Hydrogen in a hard sphere with a tetrahedral field and a magnetic field

In atomic units and without spin, H = ½(p + A)² − 1/r + 0.04(x²z − y²z), with A = 0.1(−y, x, 0), in the continuum ball r < 4, with ψ = 0 at its wall. Enclose E, the lowest level with L_z ≡ 0 mod 2. Levels are counted within that sector.

Bounds are rounded outwards (lower ones and floors down, upper ones up). Gaps come from the printed numbers.

Split off U = 0.04(x²z − y²z) + 0.005(x² + y²), which is at least −0.9856 in the ball. The rest, including 0.1L_z, separates, and local energies bound its first levels:
level | orbital (m) | at least | with U = −0.9856
1 | 1s | −0.4833 | −1.4689
2 | 2p (0) | 0.1435 | −0.8421
3 | 2s | 0.4202 | −0.5654
4 | 3d (−2) | 0.4213 | −0.5643
5 | 3d (0) | 0.6213 | −0.3643
6 | 3d (2) | 0.8213 | −0.1643
7 | 4f (−2) | 0.9430 | −0.0426
8 | 4f (0) | 1.1430 | 0.1574
9 | 3p (0) | 1.2615 | 0.2759
10 | 5g (−4) | 1.3299 | 0.3443

Try f = (4 − r)Y(0, 0), where Y(ℓ, m) are normalized spherical harmonics with Condon–Shortley signs.
  (x²z − y²z)Y(0, 0) = r³[(√210/105)Y(3, 2) + (√210/105)Y(3, −2)], and ⟨r³⟩ = 80/7.
  (x² + y²)Y(0, 0) = r²[(2/3)Y(0, 0) − (2√5/15)Y(2, 0)], and ⟨r²⟩ = 32/7.
With ⟨½p²⟩ = 5/16 and ⟨1/r⟩ = 5/8, E ≤ 0.3125 − 0.625 + 8/525 ≤ −0.2972, and the variance is 0.1973. Temple's bound E ≥ ⟨H⟩ − variance/(ρ − ⟨H⟩) needs a floor ρ under level 2 but above ⟨H⟩, and −0.8421 is too low.

To raise it, replace U by sU − 0.9856(1 − s), so that every level rises with s. A floor ρ for one level then stays valid at larger s. There, each negative root of (H − ρ)v = μ(H − ρ)²v in a basis gives a floor ρ + 1/μ for one of the levels below (Lehmann). With 511 polynomials, and each s chosen beforehand from their Ritz values:
s | floor used | new floors, from level 1 | seconds, given the matrices
0.05 | 0.3443 for level 10 | −1.4193, −0.7924, −0.5153, −0.5136, −0.3142, −0.1137, 0.0079, 0.2076, 0.3256 | 0.09
0.15 | 0.3256 for level 9 | −1.3200, −0.6932, −0.4155, −0.4124, −0.2142, −0.0128, 0.1084, 0.3082 | 0.09
0.3 | 0.3082 for level 8 | −1.1712, −0.5453, −0.2671, −0.2609, −0.0645, 0.1377, 0.2582 | 0.09
0.4 | 0.2582 for level 7 | −1.0720, −0.4473, −0.1690, −0.1601, 0.0351, 0.2373 | 0.09
0.55 | 0.2373 for level 6 | −0.9234, −0.3010, −0.0231, −0.0092, 0.1844 | 0.09
0.7 | 0.1844 for level 5 | −0.7749, −0.1556, 0.1214, 0.1412 | 0.09
0.95 | 0.1214 for level 3 | −0.5276, 0.0845 | 0.08
With ρ = 0.0845 as the floor for level 2, the single function f gives E ≥ −0.29726 − 0.1973/0.3818 ≥ −0.82. Two orthogonal functions, each normalized, do better:
function | row of H | row of H² | coefficient
(4 − r)Y(0, 0) | −0.297, 0.341 | 0.2856, 0.0330 | 5
(4 − r)(r − 2)Y(0, 0) | 0.341, 0.455 | 0.0330, 0.9996 | −1
That mixture has ⟨H⟩ ≈ −10.38/26 ≈ −0.399, ⟨H²⟩ ≈ 7.8096/26 ≈ 0.3004 and variance 0.141, so −0.70 ≤ E ≤ −0.39.

Lehmann's lower bound is Temple's for the best mixture. Here it and Ritz's upper bound use polynomials in r, x, y and z that vanish at the wall, and Δ ≈ 0.610 is the distance to level 2.
degree | functions | Lehmann from 0.0845 | Ritz | gap/Δ | seconds, given the matrices
1 | 1 | −0.82 | −0.29 | 0.87 | 0.003
2 | 3 | −0.70 | −0.42 | 0.46 | 0.003
3 | 8 | −0.566 | −0.470 | 0.16 | 0.003
4 | 16 | −0.489 | −0.477 | 0.020 | 0.003
5 | 29 | −0.47874 | −0.47810 | 0.0010 | 0.003
7 | 72 | −0.478159 | −0.478130 | 4.8e-5 | 0.006
9 | 145 | −0.47813216 | −0.47813200 | 2.6e-7 | 0.02
The first floor, −0.8421, is below E itself.

The best function has ⟨x²z − y²z⟩ ≈ −0.121 (f has 0) and ⟨x² + y²⟩ ≈ 1.51 (f has 3.05), and its largest weights are 0.9984 on Y(0, 0), 9.4e-4 on Y(3, −2), 5.7e-4 on Y(3, 2), 1.8e-5 on Y(2, 0) and 4.1e-6 on Y(4, 0) (uncertified).

Scaling the applied fields:
factor | steps in s | level 2's floor before | after | lower | upper
0.1 | 1 | 0.0449 | 0.1434 | −0.483214 | −0.483213
0.3 | 1 | −0.1522 | 0.0986 | −0.482799 | −0.482798
0.7 | 5 | −0.5465 | 0.1385 | −0.480735 | −0.480734
1 | 7 | −0.8421 | 0.0845 | −0.478133 | −0.478132
1.3 | 5 | −1.1378 | −0.3105 | −0.474662 | −0.474661